Density-matrix bounds for FSiO as O–Si–F bends, (5e, 4o)

The model geometry is Cs, with these bond lengths in Å: Si–O 1.54; Si–F 1.62. Angle: F–Si–O 126°. From there the angle O–Si–F is set to θ = 90°, 105°, 120°, 135°, 150°, 165° and 180°. At each point H is the Coulomb Hamiltonian of 5 electrons in the 4 natural orbitals of a ²A′ CASSCF/cc-pVDZ solution, with 13 inner orbitals (11 a′, 2 a″) kept full. This finite model is defined by its integrals in double precision, and its lower bounds say nothing about the continuum.

Orbitals at 120° (Cs labels; main atomic weights):
1 (a′): σ(Si–O); O 2p 65%, Si 3s 20%
2 (a″): π(Si–O); O 2p 78%, Si 3p 20%
3 (a′): σ*(Si–O, Si–F); Si 3s 41%, Si 3p 27%, O 2p 25%
4 (a″): π*(Si–O); Si 3p 69%, O 2p 22%

E(θ) is H's lowest doublet eigenvalue, in millihartree (mEh) from −463.223 hartree. The correlation energy will mean its depth below Φ, the high-spin determinant of these orbitals with most weight in that state. How do the lower bounds hold up along this path, and what do they prove about its shape?

Energy bounds are rounded outwards (lower ones down, upper ones up). The gaps and percentages that follow come from the printed numbers, and are rounded up where marked ≤.

⟨H⟩ is linear in the one- and two-electron density matrices (the moments), so its minimum under conditions that every state obeys is a lower bound, here certified in interval arithmetic. The minimizing moments are called the optimum. With annihilators a, occupations n = a†a and their total N, ⟨B†B⟩ ≥ 0 for any linear combination B of monomials aa (D), a†a† (Q) or a†a (G). For aaa (T1) or a†aa (T2), the three-electron terms cancel in ⟨B†B + BB†⟩ ≥ 0. With S_z = S = 1/2, the sum rules are ⟨X(N↑ − 3)⟩ = ⟨X(N↓ − 2)⟩ = ⟨XS₊⟩ = 0 for X = 1 or a†a.

Full CI gives the trial state Ψ (²A′), which is numerically exact, so the gaps below are the lower bounds' own slack.
θ | natural occupations | weight of Φ | correlation energy | E ≤
90° | 1.99 1.93 1.01 0.07 | 0.96 | 22.2 | −24.662
105° | 1.94 1.92 1.05 0.10 | 0.93 | 49.8 | −37.021
120° | 1.97 1.92 1.03 0.08 | 0.94 | 45.6 | −45.546
135° | 1.98 1.93 1.02 0.08 | 0.95 | 41.9 | −42.629
150° | 1.98 1.93 1.02 0.07 | 0.95 | 40.7 | −29.975
165° | 1.98 1.93 1.02 0.08 | 0.95 | 42.3 | −11.789
180° | 1.97 1.92 1.02 0.09 | 0.94 | 45.3 | −0.952

Lower bounds, with each gap as a share of the correlation energy:
θ | DQ | DQG | DQG+T1 | DQG+T1+T2
90° | −42.71 (81%) | −25.055 (1.8%) | −24.663 (≤ 0.0046%) | −24.663 (≤ 0.0046%)
105° | −92.9 (112%) | −37.748 (1.5%) | −37.022 (≤ 0.0021%) | −37.022 (≤ 0.0021%)
120° | −93.7 (106%) | −46.043 (1.1%) | −45.547 (≤ 0.0022%) | −45.547 (≤ 0.0022%)
135° | −84.7 (100%) | −43.002 (0.89%) | −42.630 (≤ 0.0024%) | −42.630 (≤ 0.0024%)
150° | −68.4 (94%) | −30.294 (0.78%) | −29.976 (≤ 0.0025%) | −29.976 (≤ 0.0025%)
165° | −49.6 (89%) | −12.113 (0.77%) | −11.790 (≤ 0.0024%) | −11.790 (≤ 0.0024%)
180° | −40.9 (88%) | −1.333 (0.84%) | −0.953 (≤ 0.0023%) | −0.953 (≤ 0.0023%)
mean seconds | 0.03 | 0.06 | 0.09 | 0.2

Next is the DQG optimum, uncertified. An eigenvalue is the least value of a condition's mean square over B with coefficients of norm 1 (– if above −10⁻⁵).
θ | DQG gap | largest difference from Ψ's occupations | T1 eigenvalue | T2 eigenvalue | gap closed by T1
90° | 0.393 | 0.0070 | −0.0030 | −0.0053 | 99.7%
105° | 0.727 | 0.0032 | −0.0029 | −0.0033 | 99.9%
120° | 0.497 | 0.0013 | −0.0014 | −0.0016 | 99.8%
135° | 0.373 | 0.0009 | −0.0010 | −0.0011 | 99.7%
150° | 0.319 | 0.0008 | −0.00087 | −0.00098 | 99.7%
165° | 0.324 | 0.0008 | −0.00095 | −0.0010 | 99.7%
180° | 0.381 | 0.0010 | −0.0012 | −0.0013 | 99.7%

At 105°, where the DQG gap is largest in mEh, Ψ has the leading weights |2210⟩ 0.925, |1121⟩ 0.049, |2012⟩ 0.013 (digits are occupations of that point's natural orbitals, in order). The DQG optimum violates T1, for example on orbitals 1 [in-plane π(Si–O)], 2 [π(Si–O)], 3 [σ*(Si–O, Si–F)] and 4 [π*(Si–O)]. Take B₁ = a₂↓a₂↑a₁↓, B₂ = a₄↓a₃↓a₂↑ and B₃ = a₃↓a₂↓a₂↑ (braces are anticommutators).
rounded mean of | Ψ | DQG
{B₁†, B₁} = n₁↓n₂↑n₂↓ + (1−n₁↓)(1−n₂↑)(1−n₂↓) = 1 − n₁↓ − n₂↑ − n₂↓ + n₁↓n₂↑ + n₁↓n₂↓ + n₂↑n₂↓ | 0.9289 | 0.9262
{B₂†, B₂} = n₂↑n₃↓n₄↓ + (1−n₂↑)(1−n₃↓)(1−n₄↓) | 0.0163 | 0.0173
{B₃†, B₃} = n₂↑n₂↓n₃↓ + (1−n₂↑)(1−n₂↓)(1−n₃↓) | 0.0129 | 0.0136
{B₁†, B₂} = −[n₂↑ + (1−n₂↑)]a†₁↓a†₂↓a₄↓a₃↓ = −a†₁↓a†₂↓a₄↓a₃↓ | 0.1164 | 0.1235
{B₁†, B₃} = [n₂↑n₂↓ − (1−n₂↑)(1−n₂↓)]a†₁↓a₃↓ = −(1 − n₂↑ − n₂↓)a†₁↓a₃↓ | −0.0244 | −0.0240
{B₂†, B₃} = −[n₂↑n₃↓ − (1−n₂↑)(1−n₃↓)]a†₄↓a₂↓ = (1 − n₂↑ − n₃↓)a†₄↓a₂↓ | 0.0015 | 0.0028
For B = B₁ − 6B₂ + 2B₃, the last column gives ⟨B†B + BB†⟩ = 0.9262 + 36×0.0173 + 4×0.0136 − 12×0.1235 − 4×0.0240 − 24×0.0028 = −0.0418, against 0.0369 in Ψ. Alone, this 3×3 block gives E ≥ −37.668, closing 11% of the gap.

At 120°, Ψ has the leading weights |2210⟩ 0.943, |1121⟩ 0.027, |2012⟩ 0.021. The DQG optimum violates T1, for example on orbitals 1 [σ(Si–O)], 2 [π(Si–O)], 3 [σ*(Si–O, Si–F)] and 4 [π*(Si–O)]. Take B₁ = a₂↓a₂↑a₁↓, B₂ = a₄↓a₂↑a₁↓ and B₃ = a₄↓a₃↓a₂↑.
rounded mean of | Ψ | DQG
{B₁†, B₁} = n₁↓n₂↑n₂↓ + (1−n₁↓)(1−n₂↑)(1−n₂↓) = 1 − n₁↓ − n₂↑ − n₂↓ + n₁↓n₂↑ + n₁↓n₂↓ + n₂↑n₂↓ | 0.9459 | 0.9444
{B₂†, B₂} = n₁↓n₂↑n₄↓ + (1−n₁↓)(1−n₂↑)(1−n₄↓) | 0.0172 | 0.0180
{B₃†, B₃} = n₂↑n₃↓n₄↓ + (1−n₂↑)(1−n₃↓)(1−n₄↓) | 0.0096 | 0.0100
{B₁†, B₂} = [n₁↓n₂↑ − (1−n₁↓)(1−n₂↑)]a†₂↓a₄↓ = −(1 − n₁↓ − n₂↑)a†₂↓a₄↓ | −0.0078 | −0.0081
{B₁†, B₃} = −[n₂↑ + (1−n₂↑)]a†₁↓a†₂↓a₄↓a₃↓ = −a†₁↓a†₂↓a₄↓a₃↓ | −0.0879 | −0.0934
{B₂†, B₃} = −[n₂↑n₄↓ − (1−n₂↑)(1−n₄↓)]a†₁↓a₃↓ = (1 − n₂↑ − n₄↓)a†₁↓a₃↓ | 0.0057 | 0.0060
For B = B₁ − 3B₂ + 9B₃, the last column gives ⟨B†B + BB†⟩ = 0.9444 + 9×0.0180 + 81×0.0100 + 6×0.0081 − 18×0.0934 − 54×0.0060 = −0.0402, against 0.0351 in Ψ. Alone, this 3×3 block gives E ≥ −45.983, closing 12% of the gap.

At 180°, Ψ has the leading weights |2210⟩ 0.942, |2012⟩ 0.024, |1121⟩ 0.020. The DQG optimum violates T1, for example on orbitals 1 [σ(Si–O)], 2 [π(Si–O)], 3 [σ*(Si–O, Si–F)] and 4 [π*(Si–O)]. Take B₁ = a₂↓a₂↑a₁↓, B₂ = a₄↑a₃↓a₂↓ and B₃ = a₄↓a₃↓a₂↑.
rounded mean of | Ψ | DQG
{B₁†, B₁} = n₁↓n₂↑n₂↓ + (1−n₁↓)(1−n₂↑)(1−n₂↓) = 1 − n₁↓ − n₂↑ − n₂↓ + n₁↓n₂↑ + n₁↓n₂↓ + n₂↑n₂↓ | 0.9439 | 0.9431
{B₂†, B₂} = n₂↓n₃↓n₄↑ + (1−n₂↓)(1−n₃↓)(1−n₄↑) | 0.0136 | 0.0142
{B₃†, B₃} = n₂↑n₃↓n₄↓ + (1−n₂↑)(1−n₃↓)(1−n₄↓) | 0.0073 | 0.0075
{B₁†, B₂} = [n₂↓ + (1−n₂↓)]a†₁↓a†₂↑a₄↑a₃↓ = a†₁↓a†₂↑a₄↑a₃↓ | 0.1108 | 0.1141
{B₁†, B₃} = −[n₂↑ + (1−n₂↑)]a†₁↓a†₂↓a₄↓a₃↓ = −a†₁↓a†₂↓a₄↓a₃↓ | −0.0694 | −0.0745
{B₂†, B₃} = [n₃↓ + (1−n₃↓)]a†₂↓a†₄↑a₄↓a₂↑ = a†₂↓a†₄↑a₄↓a₂↑ | −0.0070 | −0.0074
For B = B₁ − 6B₂ + 4B₃, the last column gives ⟨B†B + BB†⟩ = 0.9431 + 36×0.0142 + 16×0.0075 − 12×0.1141 − 8×0.0745 + 48×0.0074 = −0.0357, against 0.0015 in Ψ. Alone, this 3×3 block gives E ≥ −1.110, closing 59% of the gap.

One point's lower bound and another's upper bound enclose E(180°) − E(120°), which the trial energies put at 44.594.
conditions | at least | at most | width over that
DQG | −1.333 − (−45.546) = 44.213 | −0.952 − (−46.043) = 45.091 | 2.0%
DQG+T1 | −0.953 − (−45.546) = 44.593 | −0.952 − (−45.547) = 44.595 | 0.0045%
DQG+T1+T2 | −0.953 − (−45.546) = 44.593 | −0.952 − (−45.547) = 44.595 | 0.0045%
DQG proves that 120° is the lowest of these points in this orbital space, whereas DQ cannot rule out 105°, 135°, 150° or 165°.